Temple and Schur bounds for Fe₅ as a bow tie

All 5 sites are Fe³⁺ (s = 5/2). H = Σ J Sᵢ·Sⱼ over 6 bonds (model values, cm⁻¹):
J = 44 on 1–5
J = 40 on 1–2, 1–3, 1–4
J = 34 on 4–5
J = 30 on 2–3
Bound E(S), the lowest energy of total spin S, and find the ground state's spin.

Bounds are rounded outwards (lower ones down, upper ones up), and the squared elements w and the terms of Schur's sum are rounded up. Errors and differences come from the printed numbers.

With S(…) summing spins, H is H₀ = 30 S₂·S₃ + 34 S₄·S₅ + 40 S₁·S(2,3,4,5) plus V = 4 S₁·S₅. If S(2,3), S(4,5) and S(2,3,4,5) have spins a, b and c, H₀ has Kambe's levels ε = 15 a(a+1) + 17 b(b+1) − 20 c(c+1) + 20 S(S+1) − 735. Also 4 S₁·S₅ ≥ −4×(5/2)×(5/2 + 1) = −35.

By Weyl, a sector's nth level is at least its nth ε − 35; ρ is this bound for n = 2. Its first Kambe state has ⟨H⟩ = η ≥ E, where each bond of V adds J × projection factors × the dot product of the groups it joins. V's squared elements w to other states follow from 6j symbols, and only nonzero ones are listed. Temple gives E ≥ η − Σw/(ρ − η) if η < ρ. The Schur complement gives E ≥ L if L < ρ and Σ w/(ε − 35 − L) ≤ η − L.

S = 7/2, 120 multiplets: (a, b, c) = (3, 3, 6) at ε = −876, (4, 2, 6) at −858, (2, 4, 6) at −830, (5, 1, 6) at −776, …
  η = −876 + 4×(1/4)×(−35/2) = −893.5, and ρ = −893.
  To (3, 4, 6) at −740: w = 4²×875/432 < 32.41
  To (3, 2, 5) at −738: w = 4²×1755/352 < 79.78
  To (3, 3, 5) at −636: w = 4²×455/704 < 10.35
  To (3, 4, 5) at −500: w = 4²×125/4752 < 0.4209
  Temple: E ≥ −893.5 − 122.9609/0.5 ≥ −1139.422, worse than Weyl's −911.
  Schur: L = −894.476 works, as 32.41/119.476 + 79.78/121.476 + 10.35/223.476 + 0.4209/359.476 ≤ 0.2713 + 0.6568 + 0.0464 + 0.0012 = 0.9757 ≤ 0.976.

S = 5/2, 111 multiplets: (a, b, c) = (3, 2, 5) at ε = −878, (2, 3, 5) at −866, (4, 1, 5) at −826, (1, 4, 5) at −790, …
  η = −878 + 4×(1/5)×(−15) = −890, and ρ = −901.
  To (3, 3, 5) at −776: w = 4²×243/56 < 69.43
  To (3, 1, 4) at −746: w = 4²×44/9 < 78.23
  To (3, 2, 4) at −678: w = 4²×11/24 < 7.334
  To (3, 3, 4) at −576: w = 4²×9/112 < 1.286
  Temple fails, as η ≥ ρ.
  Schur: L = −901.001 works, as 69.43/90.001 + 78.23/120.001 + 7.334/188.001 + 1.286/290.001 ≤ 0.7715 + 0.652 + 0.0391 + 0.0045 = 1.4671 ≤ 11.001. Only L < ρ stops L from rising, although V doesn't couple the first state to the second.

S = 3/2, 84 multiplets: (a, b, c) = (2, 2, 4) at ε = −868, (3, 1, 4) at −846, (1, 3, 4) at −826, (3, 2, 4) at −778, …
  η = −868 + 4×(1/4)×(−25/2) = −880.5, and ρ = −881.
  To (2, 1, 3) at −776: w = 4²×27/7 < 61.72
  To (2, 3, 4) at −766: w = 4²×3375/896 < 60.27
  To (2, 2, 3) at −708: w = 4²×135/448 < 4.822
  To (2, 3, 3) at −606: w = 4²×243/6272 < 0.6199
  Temple fails, as η ≥ ρ.
  Schur: L = −882.148 works, as 61.72/71.148 + 60.27/81.148 + 4.822/139.148 + 0.6199/241.148 ≤ 0.8675 + 0.7428 + 0.0347 + 0.0026 = 1.6476 ≤ 1.648.

S = 9/2, 115 multiplets: (a, b, c) = (4, 3, 7) at ε = −856, (3, 4, 7) at −840, (5, 2, 7) at −808, (2, 5, 7) at −760, …
  η = −856 + 4×(3/14)×(−20) = −6112/7, between −873.1429 and −873.1428, and ρ = −875.
  To (4, 4, 7) at −720: w = 4²×1000/441 < 36.29
  To (4, 2, 6) at −678: w = 4²×54675/10192 < 85.84
  To (4, 3, 6) at −576: w = 4²×2025/2548 < 12.72
  To (4, 4, 6) at −440: w = 4²×25/637 < 0.628
  Temple fails, as η ≥ ρ.
  Schur: L = −875.001 works, as 36.29/120.001 + 85.84/162.001 + 12.72/264.001 + 0.628/400.001 ≤ 0.3025 + 0.5299 + 0.0482 + 0.0016 = 0.8822 ≤ 1.8581. Only L < ρ stops L from rising, although V doesn't couple the first state to the second.

Diagonalization certifies −894.31546 ≤ E(7/2) ≤ −894.31545. Errors from that upper end, relative to η − E ≈ −893.5 + 894.31545 = 0.81545, with Schur and Ritz keeping the lowest Kambe states exactly:
  Weyl: ≥ −911 (2046%)
  Temple: ≥ −1139.422 (30058%)
  1 to 5 states: ≥ −894.476 (20%), ≤ −893.5 (100%)
  9 states: ≥ −894.3182 (0.34%), ≤ −894.285 (3.7%)
  16 states: ≥ −894.31592 (0.058%), ≤ −894.3107 (0.58%)
Second-order perturbation theory, −893.5 − 32.41/136 − 79.78/138 − 10.35/240 − 0.4209/376 ≈ −894.361, is too low by 5.6% of η − E.

For other spins Weyl gives E(1/2) ≥ −871 from (2, 1, 3), E(11/2) ≥ −855 from (4, 4, 8), E(13/2) ≥ −805 from (5, 4, 9), and no less for the rest. That leaves S = 5/2 and 7/2 open. With every sector diagonalized, E(7/2) ≤ −894.31545 and any other spin has E ≥ −891.2722, so 7/2 is lowest, by at least 3.04325 cm⁻¹.